# Squares built from the electrons' equations of motion: one C–C π bond and one C–O π bond of methyl vinyl ketone with its H6–C1–C2–C3 dihedral at 80°

Methyl vinyl ketone (C₄H₆O, SMILES C=CC(C)=O, with its heavy atoms numbered from the left), turned about its C1–C2 bond so that the dihedral H6–C1–C2–C3 is 80° (from 0°). Bond lengths in Å: C1–C2 1.33; C3–O 1.21. We keep 4 electrons in 4 atom-centred combinations of RHF/6-31G* orbitals, and freeze the other 34. They are 1 = p(C1), 2 = p(C2), 3 = p(C3), 4 = p(O). Only the Coulomb integrals (pp|qq) are kept, and the mean field of the others is included in h.

H = Σ h_pq E_pq + ½ Σ (pq|rs) (E_pq E_rs − δ_qr E_ps), where E_pq = a†_p↑ a_q↑ + a†_p↓ a_q↓. It is defined by these rounded integrals, in units of 10 millihartree, with h_pq = h_qp and (pq|rs) = (qp|rs) = (rs|pq). Any others are zero.
h11 = −104, h22 = −122, h33 = −126, h44 = −149, h12 = −11, h23 = −14, h24 = 2, h34 = −18
(11|11) = 61, (11|22) = 33, (11|33) = 21, (11|44) = 19, (22|22) = 61, (22|33) = 32, (22|44) = 22, (33|33) = 65, (33|44) = 38, (44|44) = 80

Proved bounds are rounded outwards, and the gaps between them come from the printed numbers. Means, estimates and other approximate numbers below are rounded one at a time, so a list of them can miss its exact total in the last digit, and one that shows as zero may just be small. The bounds and gains that are used to compare choices come from unrounded coefficients, so a proof with rounded ones can differ from them. Choices that are combined are tuned again together, so their gains do not simply add.

The aim is to bound the lowest energy E of 4 electrons from below, with one pair of squares for each spin orbital. Write a1 = a_1↑, s1↓ = 2 a†_1↓ a_1↓ − 1, z1 = E_11 − 1, T12 = E_12 + E_21 and |A|² = A†A. In these terms,
H = −336 − 0.5 z1 − 4.5 z2 − 2.5 z3 − 30 z4 − 11 T12 − 14 T23 + 2 T24 − 18 T34 + 30.5 z1² + 30.5 z2² + 32.5 z3² + 40 z4² + 33 z1 z2 + 21 z1 z3 + 19 z1 z4 + 32 z2 z3 + 22 z2 z4 + 38 z3 z4

## A trial state

For an upper bound use a Gutzwiller state ψ. Start from the determinant with these molecular orbitals, given as unnormalized combinations of orbitals 1 to 4:
two electrons in each of (−3, 0, 9, 20) and (20, 17, 6, 0)
Expand it in occupations of the original orbitals, and multiply each term by g_p for every doubly occupied p, with g = (0.35, 0.85, 0.9, 0.5).
Summing exactly over its determinants gives, after rounding,
⟨z⟩ ≈ (−0.13, 0.06, −0.23, 0.31), with the variances (0.24, 0.29, 0.35, 0.31)
⟨T12⟩ ≈ 1.60, ⟨T23⟩ ≈ 0.65, ⟨T24⟩ ≈ −0.15, ⟨T34⟩ ≈ 1.70
and E ≤ −379.84.

## The squares

The commutator [a_p, H] is a sum of hops h_pq a_q, plus a_p times the potential of the other electrons. Take an operator of that form, with adjustable coefficients:
B_p = (φ_p + Δ_p s_p↓) a_p + Σ f_pq a_q, with φ_p = v_p + Σ Λ_pq z_q, and both sums over q ≠ p.
If B_p were exactly [a_p, H − μN], and removing an electron from p and adding one to it each cost a sharp energy w, measured from the chemical potential μ, then w a_p + B_p and w a_p† − B_p† would both annihilate the ground state. Scaling w and B_p together only changes the weight of their squares, so our w needn't be that energy. So let G_p be (|w a_p + B_p|² + |w a_p† − B_p†|²)/4w, plus the same with the spins exchanged. Its terms with six fermion operators cancel, and expanding gives
G_p = w/2 + ½ Σ f_pq (1 − Λ_pq/2w) T_pq + Δ_p (2 z_p² − 1) + (1 + Δ_p/w) φ_p z_p + (Σ f_pq² + Δ_p² + φ_p²)/2w ≥ 0.
We allow an f_pq only where h_pq isn't zero. Then f_pq + f_qp ≈ 2 h_pq would pay for a whole hop, though it is usually best to pay for only part. Each Δ_p takes 2 Δ_p z_p² out of the repulsion, and the constant is least when w² ≈ Σ f_pq² + Δ_p² + v_p². Whatever hopping is left over can still be bounded by filling levels, and whatever repulsion is left over can be dropped, so long as it stays positive.

## Using only each orbital's own repulsion

Begin with every Λ = 0. For charges that add up to zero, the repulsion is at least about 11.8 Σ z², so equal Δ could be at most about 5.9. Tuning all the coefficients numerically, and keeping the best of five attempts after rounding, gives
w1 = 10.8, B1 = (3.4 + 6.7 s1↓) a1 − 8.3 a2
w2 = 17.8, B2 = (4.8 s2↓) a2 − 13.7 a1 − 10.2 a3 + 1.4 a4
w3 = 26.1, B3 = (6.1 + 5.5 s3↓) a3 − 15 a2 − 20.1 a4
w4 = 16.6, B4 = (−9.9 + 9.1 s4↓) a4 + 1.3 a2 − 12.8 a3

Expanded and rounded, without the terms that round to zero, these give
G1 ≈ 4.5 + 5.5 z1 − 4.2 T12 + 13.4 z1²
G2 ≈ 13 − 6.9 T12 − 5.1 T23 + 0.7 T24 + 9.6 z2²
G3 ≈ 20.9 + 7.4 z3 − 7.5 T23 − 10.1 T34 + 11 z3²
G4 ≈ 9.6 − 15.3 z4 + 0.7 T24 − 6.4 T34 + 18.2 z4²

What the unrounded G leave is
H − Σ G ≈ −384 − 6 z1 − 4.5 z2 − 9.9 z3 − 14.7 z4 − 1.4 T23 + 0.7 T24 − 1.6 T34 + 17.1 z1² + 20.9 z2² + 21.5 z3² + 21.8 z4² + 33 z1 z2 + 21 z1 z3 + 19 z1 z4 + 32 z2 z3 + 22 z2 z4 + 38 z3 z4
Exact elimination shows that its quadratic part W(z), before rounding, is nonnegative for charges that add up to zero, so we can drop the square W(z − m), with the tuned centre m = (−0.17, −0.03, −0.16, 0.36), which has the same sum as z. With the unrounded coefficients, that leaves a constant of at least −350.76 and a matrix of terms in the E_pq whose eigenvalues, rounded down, are −10.04, −9.34, −9.34 and −5.76. Filling the lowest gives E ≥ −350.76 − 2·10.04 − 2·9.34 = −389.52.

The lower bound is at most 9.68 below the upper bound. Evaluating each nonnegative part in ψ shows where that slack lies.

| part | slack |
| --- | --- |
| G1 | 0.62 |
| G2 | 1.38 |
| G3 | 1.64 |
| G4 | 1.37 |
| the dropped square W(z − m) | 4.24 |
| the one-electron part, above its minimum | 0.42 |
| rounding of the total and of the rows above | 0.01 |

## Adding the other orbitals' charges

The Δ are limited by the patterns of charges on which W nearly vanishes, and it is smallest on about (0.7, −1.0, 1.0, −0.7). These squares make each charge fluctuate, but say nothing about how different charges are correlated, so the bound acts as if they fluctuated together in the cheapest way. A term Λ_pq lets G_p limit the covariance of z_p and z_q, so it should help most where the covariance that the bound assumes is furthest from that in ψ. The table has every pair. The last column is the gain from allowing that pair's two Λ (computed, allowing several squares for each orbital, and not proved).

| pair | covariance that the bound assumes | in ψ | gain |
| --- | --- | --- | --- |
| 1–2 | −0.26 | −0.21 | 1.20 |
| 1–3 | 0.26 | −0.01 | 2.10 |
| 1–4 | −0.19 | −0.02 | 1.58 |
| 2–3 | −0.37 | −0.06 | 2.01 |
| 2–4 | 0.27 | −0.02 | 2.19 |
| 3–4 | −0.27 | −0.28 | 1.27 |

A pair can help with others though not alone, so we start from all those in the table, and leave out each in turn, smallest gain first, if 90% of their combined gain remains. With several squares still allowed, all the pairs in the table would together gain about 3.24, and 2–3 and 2–4 alone give 3.06 of that. Tuning again as before, with just one G for each orbital, gives
w1 = 1, B1 = (0.3 + 0.6 s1↓) a1 − 0.7 a2
w2 = 28.7, B2 = (−2.6 + 12.6 s2↓ + 18.1 z3 + 15.5 z4) a2 − 21.3 a1 − 11.5 a3 + 1.8 a4
w3 = 32.1, B3 = (7.8 + 8.4 s3↓ + 1.5 z2) a3 − 18.4 a2 − 23.9 a4
w4 = 13.8, B4 = (−8.5 + 7.9 s4↓ − 3 z2) a4 + 1.3 a2 − 10.2 a3

Expanded and rounded, without the terms that round to zero, these give
G1 ≈ 0.4 + 0.5 z1 − 0.4 T12 + 1.2 z1²
G2 ≈ 14.9 − 3.7 z2 − 1.6 z3 − 1.4 z4 − 10.7 T12 − 3.9 T23 + 0.7 T24 + 25.2 z2² + 5.7 z3² + 4.2 z4² + 26 z2 z3 + 22.3 z2 z4 + 9.8 z3 z4
G3 ≈ 23.9 + 0.4 z2 + 9.8 z3 − 9 T23 − 12 T34 + 16.8 z3² + 1.9 z2 z3
G4 ≈ 7.7 + 1.8 z2 − 13.4 z4 + 0.7 T24 − 5.1 T34 + 0.3 z2² + 15.8 z4² − 4.7 z2 z4

What the unrounded G leave is
H − Σ G ≈ −382.8 − z1 − 3 z2 − 10.7 z3 − 15.2 z4 − 1.1 T23 + 0.6 T24 − T34 + 29.3 z1² + 4.9 z2² + 10 z3² + 20 z4² + 33 z1 z2 + 21 z1 z3 + 19 z1 z4 + 4.1 z2 z3 + 4.4 z2 z4 + 28.2 z3 z4
Exact elimination shows that its quadratic part W(z), before rounding, is nonnegative for charges that add up to zero, so we can drop the square W(z − m), with the tuned centre m = (−0.27, 0.08, −0.18, 0.37), which has the same sum as z. With the unrounded coefficients, that leaves a constant of at least −344.11 and a matrix of terms in the E_pq whose eigenvalues, rounded down, are −10.92, −10.89, −10.83 and −7.96. Filling the lowest gives E ≥ −344.11 − 2·10.92 − 2·10.89 = −387.73.

The lower bound is at most 7.89 below the upper bound. Evaluating each nonnegative part in ψ shows where that slack lies.

| part | slack |
| --- | --- |
| G1 | 0.06 |
| G2 | 1.00 |
| G3 | 2.09 |
| G4 | 1.46 |
| the dropped square W(z − m) | 2.79 |
| the one-electron part, above its minimum | 0.48 |
| rounding of the total and of the rows above | 0.01 |

## Result

So −387.73 ≤ E ≤ −379.84 is proved for this Hamiltonian. The window is 7.89 wide (about 79 millihartree). Diagonalizing in floating point gives E ≈ −380.08, which isn't part of the proof.